Band bottom of a base-centred orthorhombic array of quantum dots with space group Cmmm

A particle in the infinite continuum has H = −∇²/(4π²) + V. The cell is spanned by perpendicular vectors of lengths 1, 1.25 and 1.5, with the extra translation (1/2, 1/2, 0). With centres in fractional coordinates, V = −2 in a cube of side 0.62 (parallel to the axes) centred at (0, 0, 0); and V = 0 elsewhere. Bound its least energy E₀.

Bounds are rounded outwards (lower ones down, upper ones up), and each term in a sum's upper bound is rounded up. Percentage widths come from the printed numbers.

The cubes fill f = 2×0.62³/1.875 ≈ 0.254217 of the cell. So ⟨V⟩ ≈ −0.50843, its variance is σ² ≈ 0.7584, and −2 ≤ E₀ ≤ −0.508. Wave vectors are listed in the reciprocal basis, so exp(2πi G·r) is periodic for integers G = (h, j, l) with h + j even, and |G|² = h² + 0.64j² + (4/9)l². The ground state is periodic, and every wave but the constant has kinetic energy t = |G|² ≥ 4/9. Temple's bound fails, since 4/9 − 2 doesn't exceed ⟨V⟩. Capping all those t at 4/9 lowers H to 4/9 + V minus 4/9 times the projector on the constant. So E is a lower bound if 4/9 + V − E is positive, with harmonic mean at least 4/9. At E = −1.69 that mean is 1/(0.254217/(4/9 − 0.31) + 0.745783/(4/9 + 1.69)) ≈ 0.4464.

The Fourier coefficients are V(G) = V f F S, where F is the product of sin x/x at x = π × side × each Cartesian component of G, and S is the mean of exp(−2πi G·r) over the centres. Let w sum |V(G)|² over a set of equivalent G, so that by Parseval the w total σ². Off the constant, H ≥ t − 2, so by the Schur complement any E below −14/9 with Σ w/(t − 2 − E) ≤ ⟨V⟩ − E is a lower bound. Try E = −1.813, with F and w calculated from unrounded values:

G | count | t | F | S | w | w/(t − 0.187) ≤
(0, 0, 1) | 2 | 4/9 | 0.742 | 1 | 0.28444 | 1.1049
(1, 1, 0) | 4 | 1.64 | 0.306 | 1 | 0.09702 | 0.0668
(0, 0, 2) | 2 | 16/9 | 0.199 | 1 | 0.0206 | 0.0130
(1, 1, 1) | 8 | 469/225 | 0.227 | 1 | 0.1068 | 0.0563
(0, 2, 0) | 2 | 2.56 | 0.008 | 1 | 3.36×10⁻⁵ | 0.0001
(0, 2, 1) | 4 | 676/225 | 0.006 | 1 | 3.70×10⁻⁵ | 0.0001
(1, 1, 2) | 8 | 769/225 | 0.061 | 1 | 0.00772 | 0.0024
(2, 0, 0) | 2 | 4 | −0.176 | 1 | 0.0160 | 0.0042
(0, 0, 3) | 2 | 4 | −0.176 | 1 | 0.0160 | 0.0042

The remaining 0.2097, or 28% of σ², has t ≥ 976/225 and adds at most 0.0506. The total, 1.3026, is under ⟨V⟩ − E ≥ 1.3045, so E₀ ≥ −1.813, which is worse than −1.69.

Now keep all waves below t = Λ, and write [g] for a function's matrix in them. Schur's bound subtracts ([V²] − [V]²)/(Λ − 2 − E) from [V]. Capping the kinetic energy at Λ replaces [V] by [1/(Λ + V − E)]⁻¹ − Λ + E, since a positive g is at least [1/g]⁻¹. Either way, E is a lower bound if t plus that matrix has no eigenvalue below E.

waves | Λ | Ritz (upper) | Schur | capped | width/(⟨V⟩ − E₀) | time
1 | 4/9 | −0.50 | −2.05 | −1.69 | 173% | 8 ms
17 | 2.56 | −1.15 | −1.37 | −1.29 | 20% | 6 ms
43 | 5.64 | −1.180 | −1.239 | −1.226 | 6.7% | 7 ms
157 | 11.4 | −1.191 | −1.209 | −1.208 | 2.5% | 36 ms
399 | 21.9 | −1.1953 | −1.2011 | −1.2008 | 0.80% | 0.2 s
983 | 40.3 | −1.1961 | −1.1986 | −1.1985 | 0.35% | 2.2 s

So −1.1985 ≤ E₀ ≤ −1.1961. The table's percentages take ⟨V⟩ − E₀ as 0.68767. From 157 waves on, the width falls about as Λ^−1.6. The Ritz state has kinetic energy 0.40, and 80% of its weight in the cubes, which fill 25%.

Second-order perturbation theory has Σw/t ≈ 0.6400 + 0.0592 + 0.0116 + 0.0512 + 1×10⁻⁵ + 1×10⁻⁵ + 0.0023 + 0.0040 + 0.0040, plus at most 0.0484. Its energy, in [−1.330, −1.280], is provably too low.

At other strengths:

V scaled by | ⟨V⟩ | capped, one wave | E₀ from 399 waves
−1 | 0.508 | 0.096 | [0.1672, 0.1682]
0.25 | −0.127 | −0.268 | [−0.1819, −0.1815]
1 | −0.508 | −1.690 | [−1.2008, −1.1953]
4 | −2.034 | −7.674 | [−6.726, −6.691]